Stretching zero-point energy of 1,1-difluoroacetone

Consider the 9 bonds of 1,1-difluoroacetone (SMILES CC(=O)C(F)F), with the dihedral H–C–C–O near 0°, leaving out all other motion: 1 is C–F (1.359 Å, a = 2.08 Å⁻¹); 2 is C–C (1.541 Å, a = 1.91 Å⁻¹); 3 is C–O (1.207 Å, a = 2.2 Å⁻¹); 4 is C–C (1.506 Å, a = 1.87 Å⁻¹); 5 is C–F (1.359 Å, a = 2.08 Å⁻¹); 6 is C–H (1.103 Å, a = 1.94 Å⁻¹); 7 is C–H (1.102 Å, a = 1.92 Å⁻¹); 8 is C–H (1.102 Å, a = 1.92 Å⁻¹); 9 is C–H (1.097 Å, a = 1.91 Å⁻¹). With Δrᵢ a bond's extension and aᵢ its Morse parameter, let xᵢ = aᵢΔrᵢ ∈ ℝ, pᵢ = −i∂/∂xᵢ and yᵢ = 1 − exp(−xᵢ). Wilson's kinetic matrix and B3LYP/def2-SVP force constants, rounded and without couplings under 0.4%, give symmetric matrices g and f. In cm⁻¹, H = p·gp + y·fy, with

p·gp = 9.92(p₁² + p₅²) + 10.2p₂² + 11.9p₃² + 9.82p₄² + 68.2p₆² + 66.8(p₇² + p₈²) + 66.1p₉² − 3.7(p₁p₂ + p₁p₅ + p₂p₅ + p₂p₆) − 3.8(p₁p₆ + p₅p₆) − 5.8p₂p₃ − 4.4p₂p₄ − 6.6p₃p₄ − 3.4(p₄p₇ + p₄p₈ + p₄p₉) − 3p₇p₈ − 3.6(p₇p₉ + p₈p₉),
y·fy = 35100(y₁² + y₅²) + 27200y₂² + 72700y₃² + 31700y₄² + 35400y₆² + 36200(y₇² + y₈²) + 37700y₉² + 3800(y₁y₂ + y₂y₅) + 1200(y₁y₃ + y₃y₅) + 940y₁y₄ + 9700y₁y₅ + 2400(y₁y₆ + y₅y₆) + 8500y₂y₃ + 3000y₂y₄ − 290(y₂y₇ + y₂y₈) + 9000y₃y₄ + 530y₃y₆ + 970y₄y₅ + 900y₄y₇ + 890y₄y₈ + 360y₄y₉ + 300y₇y₈.

Bound its lowest eigenvalue E. All claims are about this model, not about experiment.

Bounds, including any figure marked "at least", are rounded outwards (lower ones down, upper ones up); within lower bounds, ε and d·η/2 are rounded up, and the bonds' energies down. The percentages below come from the printed numbers.

Uncoupled, each bond would be a Morse oscillator with energy √(gᵢᵢfᵢᵢ) − gᵢᵢ/4, in all 587.598 + 524.176 + 927.149 + 555.482 + 587.598 + 1536.745 + 1538.343 + 1538.343 + 1562.072 = 9357.506. Since |2gᵢⱼpᵢpⱼ| ≤ ε(gᵢᵢpᵢ² + gⱼⱼpⱼ²) for ε = |gᵢⱼ|/√(gᵢᵢgⱼⱼ), and likewise for f, paying for the cross terms leaves the shares (0.555, 0.077, 0.43, 0.273, 0.555, 0.781, 0.882, 0.882, 0.877) of the gᵢᵢ and (0.737, 0.718, 0.78, 0.79, 0.737, 0.924, 0.976, 0.976, 0.994) of the fᵢᵢ. So E ≥ 376.01 + 123.65 + 537.39 + 258.43 + 376.01 + 1306.62 + 1428.05 + 1428.05 + 1459.39 = 7293.6, and with one quantum in bond 2 the next level is at least 7539.72.

Completing a square with any vector field F(x) gives p·gp ≥ div F − F·g⁻¹F. Take F = N(y − η) for a matrix N with diagonal d, so that div F = Σdᵢ(1 − yᵢ), and put η = f⁻¹d/2. What remains is a quadratic form, and

E ≥ tr N − d·η/2 whenever f − Nᵀg⁻¹N ⪰ 0.

For N = diag(463.1, 251, 661.5, 302.3, 463.2, 1439, 1473, 1473, 1487.8) that matrix has the pivots 10900, 18500, 24000, 18200, 9820, 2200, 2960, 2380, 2.46, and E ≥ 8013.9 − 63.36. The choice N = √(gf) makes the matrix vanish. Its trace is half the sum of the harmonic frequencies 804.2, 1079.9, 1193.4, 1220.6, 1859.9, 3047.8, 3105.8, 3138.3, 3190.2, which before their rounding is at least 9319.92. It has d = (575.31, 491.66, 910.23, 528.64, 575.31, 1552.00, 1554.38, 1554.39, 1578.00) and η = (0.00606, 0.00725, 0.00527, 0.00634, 0.00605, 0.0215, 0.0213, 0.0213, 0.0209), whose unrounded values give d·η/2 ≤ 75.65.

From above, take the product of exp(−bᵢ(1 − mᵢ)xᵢ + bᵢyᵢ), with b = (59.48, 51.64, 78.16, 56.82, 59.48, 22.78, 23.28, 23.28, 23.88) and means ⟨y⟩ = m = (0.00621, 0.00784, 0.00534, 0.00676, 0.0062, 0.0215, 0.0213, 0.0213, 0.0209). Its energy is 4642.16 (kinetic) + 4642.42 (variances) + 76.37 (m·fm). Ritz's method multiplies it by polynomials in y. Each distance below is to the best opposite bound, 9244.27 or 9244.78, relative to the anharmonic correction 75.65.

method | bound | distance | time
N diagonal | ≥ 7950.54 | 1710% | 40 ms
N on bonds that meet (39 entries) | ≥ 9229.6 | 20% | 80 ms
N full (81 entries) | ≥ 9244.27 | 0.67% | 40 ms
degree 0 (1 function) | ≤ 9361.0 | 154% | 70 ms
degree 2 (55 functions) | ≤ 9255.2 | 14% | 80 ms
degree 4 (715 functions) | ≤ 9245.8 | 2.0% | 200 ms
degree 6 (5005 functions) | ≤ 9244.78 | 0.67% | 600 ms

Temple's inequality cannot start, since 7539.72 is 1710 below the trial energy. So 9244.27 ≤ E ≤ 9244.78 for 1,1-difluoroacetone, and the uncoupled value is too high by at least 110.

Forcing some entries of N to zero, and maximizing its trace again, shows what the 5 kinds of pair with the largest |NᵢⱼNⱼᵢ| are worth; the loss is the fall in the lower bound. Couplings are relative to the geometric mean of the diagonal, and the correlation of the y's is the Ritz state's.

pairs | bonds | in g | in f | correlation | loss
(3,4) | C–O, C–C | −0.305 | 0.094 | −0.197 | 170
(2,4) | C–C, C–C | −0.220 | 0.051 | −0.151 | 120
(2,3) | C–C, C–O | −0.263 | 0.096 | −0.177 | 130
(2,5) | C–C, C–F | −0.184 | 0.061 | −0.124 | 72
(1,2) | C–F, C–C | −0.184 | 0.061 | −0.124 | 72

For other masses, recalculate the full N, and the Ritz value at degree 6 with b and m adapted to the new g. A deuteron on bond 6 makes g₆₆ = 36.75 and 8834.71 ≤ E ≤ 8835.25. A deuteron on bond 7 makes g₇₇ = 35.99 and 8837.11 ≤ E ≤ 8837.63. A deuteron on bond 8 makes g₈₈ = 35.99 and 8837.11 ≤ E ≤ 8837.63. A deuteron on bond 9 makes g₉₉ = 35.61 and 8830.75 ≤ E ≤ 8831.27. In this model deuterium therefore prefers bond 9 (C–H), by at least 3.4 cm⁻¹.

Gaps and ratios use the printed bounds unless stated. Intermediate decimals and uncertified values are each rounded from full precision. The final lower bound is that of the full N, kept to eight decimals.